Anharmonic zero-point energy of AuH₂⁻

In dimensionless normal coordinates q ∈ ℝ⁴, without rotational and Coriolis terms, model AuH₂⁻ by H = Σωᵢ(pᵢ² + qᵢ²)/2 + V₃ + V₄ + 0.5Σqᵢ⁶, with pᵢ = −i∂ᵢ. In cm⁻¹, ω₁ = 1932 (Au–H stretch), ω₂ = 1618 (Au–H stretch), ω₃ = 742 (bend) and ω₄ = 742 (bend), and

V₃ = −149q₁³ − 429q₁q₂² + 85(q₁q₃² + q₁q₄²),
V₄ = 14q₁⁴ + 89q₁²q₂² − 40(q₁²q₃² + q₁²q₄²) + 19q₂⁴ − 38(q₂²q₃² + q₂²q₄²) − 0.76(q₃⁴ + q₄⁴) − 1.5q₃²q₄².

These are the leading terms, rounded, of a fit to B3LYP/def2-TZVPPD gradients, and the sextic wall is added by hand. Bound the lowest eigenvalue E. All claims are about this model, not about experiment.

Bounds, including any figure marked "at least", are rounded outwards (lower ones down, upper ones up), and the threshold for t is rounded up. Widths and percentages come from the printed numbers.

The wall is needed. Without it, the potential along q = t(0, 0, 1, 0) is 371t² − 0.76t⁴, negative beyond t = 22.1, so a wave packet moved out there has arbitrarily low energy.

The harmonic ground state has energy 2517, plus ¾(14 + 19 − 1.52) + ¼(89 − 80 − 76 − 1.5) = 6.485 from V₄ and 3.75 from the wall. So E ≤ 2527.235. At second order, V₃'s mean slopes lower this by 353²/3864 = 32.25, and its three-quantum states by 12.83 (8.90 from q₁q₂²). The result, 2482.16, is no bound.

For polynomials Wᵢ(q), ‖(∂ᵢ + Wᵢ)ψ‖² ≥ 0 says that pᵢ² ≥ ∂ᵢWᵢ − Wᵢ². So E ≥ L if the potential plus Σωᵢ(∂ᵢWᵢ − Wᵢ²)/2 − L is a sum of squares. A semidefinite program finds W and Gram matrices of sizes 10, 6, 6, 2, 6, 2, 2 and 1, which are then made exact and checked. The slack is the distance from L to the best upper bound, 2484.18, relative to the 43.1 by which the harmonic state lies above that.

terms in Wᵢ | coefficients | L | slack | time
linear | 5 | 1281.5 | 2790% | 100 ms
linear, and qᵢ², qᵢ³ | 10 | 2181.2 | 703% | 100 ms
any quadratic (without qᵢ³) | 12 | 1936.7 | 1270% | 200 ms
cubic in qᵢ and one other mode | 28 | 2472.8 | 26% | 100 ms
any cubic | 28 | 2472.8 | 26% | 200 ms

Ritz's method gives E ≤ 2495.31 with up to 2 quanta (15 states), 2484.34 with up to 4 quanta (70 states), 2484.19 with up to 6 quanta (210 states) and 2484.18 with up to 14 quanta (3060 states).

The last certificate's largest terms are

W₁ ≈ 0.992q₁ − 0.122 − 0.081q₂² − 0.076q₁² + 0.021q₃²
W₂ ≈ 0.996q₂ − 0.159q₁q₂ − 0.012q₂q₃² − 0.012q₂q₄² + 0.008q₂³
W₃ ≈ 0.976q₃ + 0.059q₁q₃ − 0.023q₁²q₃ − 0.023q₂²q₃ − 0.002q₃q₄²
W₄ ≈ 0.976q₄ + 0.059q₁q₄ − 0.023q₁²q₄ − 0.023q₂²q₄ − 0.002q₃²q₄

To first order, −429q₁q₂² calls for 2·(−429)/5168 = −0.17 as the coefficient of q₁q₂ in W₂; the optimum has −0.16. The dual program is a relaxation: it minimizes the energy over moments of q that obey just these inequalities. The next table gives the fall in L when one Wᵢ alone is kept linear, and uncertified moments for linear W / cubic W / the best Ritz state.

mode | loss | ⟨q⟩ | ⟨q²⟩ | ⟨q⁴⟩
1 (1932) | 180 | 0.132 / 0.186 / 0.180 | 0.854 / 0.560 / 0.550 | 15.41 / 0.79 / 0.93
2 (1618) | 170 | 0 | 1.011 / 0.523 / 0.514 | 21.84 / 0.63 / 0.79
3 (742) | 1.7 | 0 | 1.182 / 0.522 / 0.518 | 29.84 / 0.84 / 0.80
4 (742) | 1.7 | 0 | 1.182 / 0.522 / 0.518 | 29.84 / 0.84 / 0.80

Of the first row's slack, the second row (one-mode terms) removes 75%, and the fourth (those and pairs of modes) 99.05%. For this model of AuH₂⁻, 2472.8 ≤ E ≤ 2484.18, a width of 0.46% of E. The harmonic value 2517 is too high by at least 32, and the second-order one is not excluded. With the wall raised from 0.5, the same methods give [2481, 2493] (width 12) at 1.5 and [2501, 2520] (width 19) at 5.

Gaps and ratios use the printed bounds unless stated. Intermediate decimals and uncertified values are each rounded from full precision, but the second-order result uses the printed terms. The final lower bound is the row 'any cubic', and needs its whole certificate, not just the terms printed.